Quantum Max Cut on a pentagonal antiprism, with weights

On 10 qubits, hᵢⱼ = (1 − SWAPᵢⱼ)/2 projects on a singlet. Bound the top eigenvalue λ of Σ w hᵢⱼ over the 20 edges:
w = 3 on 1–2, 1–5, 2–3, 3–4, 4–5, 6–7, 6–10, 7–8, 8–9, 9–10
w = 1 on 1–6, 1–7, 2–7, 2–8, 3–8, 3–9, 4–9, 4–10, 5–6, 5–10

Bounds are rounded outwards (lower ones down, upper ones up). Percentages come from the printed bounds, and the share of λ that the matching achieves is rounded down.

Any state's score bounds λ from below. A maximum cut, {1,3,5,7,9,10} | {2,4,6,8}, misses 1–5, 1–7, 2–8, 3–9, 5–10, 9–10, and scores 30/2 as a product state. Singlets on the matching 1–7, 2–3, 4–5, 6–10, 8–9 leave 1/4 on the other edges, and score 13 + 27/4 = 19.75.

From above, a star of d edges has Σh ≤ (d+1)/2, so the positive parts of 2⟨h⟩ − 1 form a fractional matching. Its dual, yᵢ + yⱼ ≥ w with y = 3/2 on every vertex, gives λ ≤ (40 + 15)/2 = 27.5.

Squares of Hermitian operators are nonnegative, and expand by h² = h and {hᵢⱼ, hᵢₖ} = (hᵢⱼ + hᵢₖ − hⱼₖ)/2. Images are under the 20 symmetries generated by (2 5)(3 4)(6 7)(8 10), (1 2 3 4 5)(6 7 8 9 10) and (1 6 5 10 4 9 3 8 2 7).
  (5 − 3(h₁,₂ + h₁,₅) − (h₁,₆ + h₁,₇))² = 25 − 13.5(h₁,₂ + h₁,₅) − 5.5(h₁,₆ + h₁,₇) − 4.5h₂,₅ − 1.5(h₂,₆ + h₂,₇ + h₅,₆ + h₅,₇) − 0.5h₆,₇, weight 1, 10 images
  (8 − 5(h₁,₂ + h₁,₅) − (h₁,₆ + h₁,₇))² = 64 − 37.5(h₁,₂ + h₁,₅) − 9.5(h₁,₆ + h₁,₇) − 12.5h₂,₅ − 2.5(h₂,₆ + h₂,₇ + h₅,₆ + h₅,₇) − 0.5h₆,₇, weight 3, 10 images
The weighted sum is ≥ 0, with constant 10×25 + 10×3×64 = 2170. Dropping non-edges, each coefficient of −h should reach 85w:
  10 edges like 1–2: 2×13.5 + 0.5 + 2×3×37.5 + 3×0.5 = 254, short by 1 each
  10 edges like 1–6: 2×5.5 + 2×1.5 + 2×3×9.5 + 2×3×2.5 = 86
Since h ≤ 1, λ ≤ (2170 + 10)/85 < 25.6471.

Diagonalization certifies 22.28801 ≤ λ ≤ 22.28802. Measured from the lower end, the stars are 23% off and these squares 15%. At level k of a hierarchy, a semidefinite program finds the best sum of squares of degree-k polynomials in Paulis or swaps:
  Pauli level 1 (5 moments): λ ≤ 30.5206, 37% off
  swap level 1 (51 moments): λ ≤ 23.2079, 4.1% off
  Pauli level 2 (51 moments): λ ≤ 22.6124, 1.5% off
  swap level 1 plus products of two edges (234 moments, 0.5 s): λ ≤ 22.28802, <0.001% off

Uncertified ⟨h⟩ at swap level 1 (in brackets, the top eigenstate), for one edge of each symmetry class: 0.65 (0.62) on 1–2, 0.37 (0.37) on 1–6. The relaxation puts 4.104 on the 10 pairs within {1…5}, where a total spin ≥ 1/2 allows (5 − 1)(5 + 3)/8 = 4. That constraint with its symmetry images gives 22.9414, closing 29% of the gap. Summed before rounding, the relaxation puts 3.244 on 1–2, 1–5, 2–3, 3–4, 4–5 (unweighted), whose top eigenvalue is ≈ 3.118. That constraint with its symmetry images gives 22.7694, closing 48% of the gap.

Total spin 5 scores 0. For each lower total spin S, the top eigenvalue, and its bound from swap level 1 with ⟨hS²⟩ = S(S+1)⟨h⟩ imposed:
  S = 4, irrep [9,1], dimension 10 − 1 = 9: x/2 ≈ 6.736, where x² − 18x + 61 = 0; bound 7.218
  S = 3, irrep [8,2], dimension 45 − 10 = 35: x/2 ≈ 12.836, where x⁴ − 60x³ + 1248x² − 10632x + 31248 = 0; bound 13.719
  S = 2, irrep [7,3], dimension 120 − 45 = 75: 17.520; bound 18.780
  S = 1, irrep [6,4], dimension 210 − 120 = 90: 21.425; bound 22.159
  S = 0, irrep [5,5], dimension 252 − 210 = 42: 22.288; bound 23.141
Only S = 0 has a bound reaching λ.

By the printed squares alone, the matching achieves 19.75/25.6471 ≥ 77.0% of λ.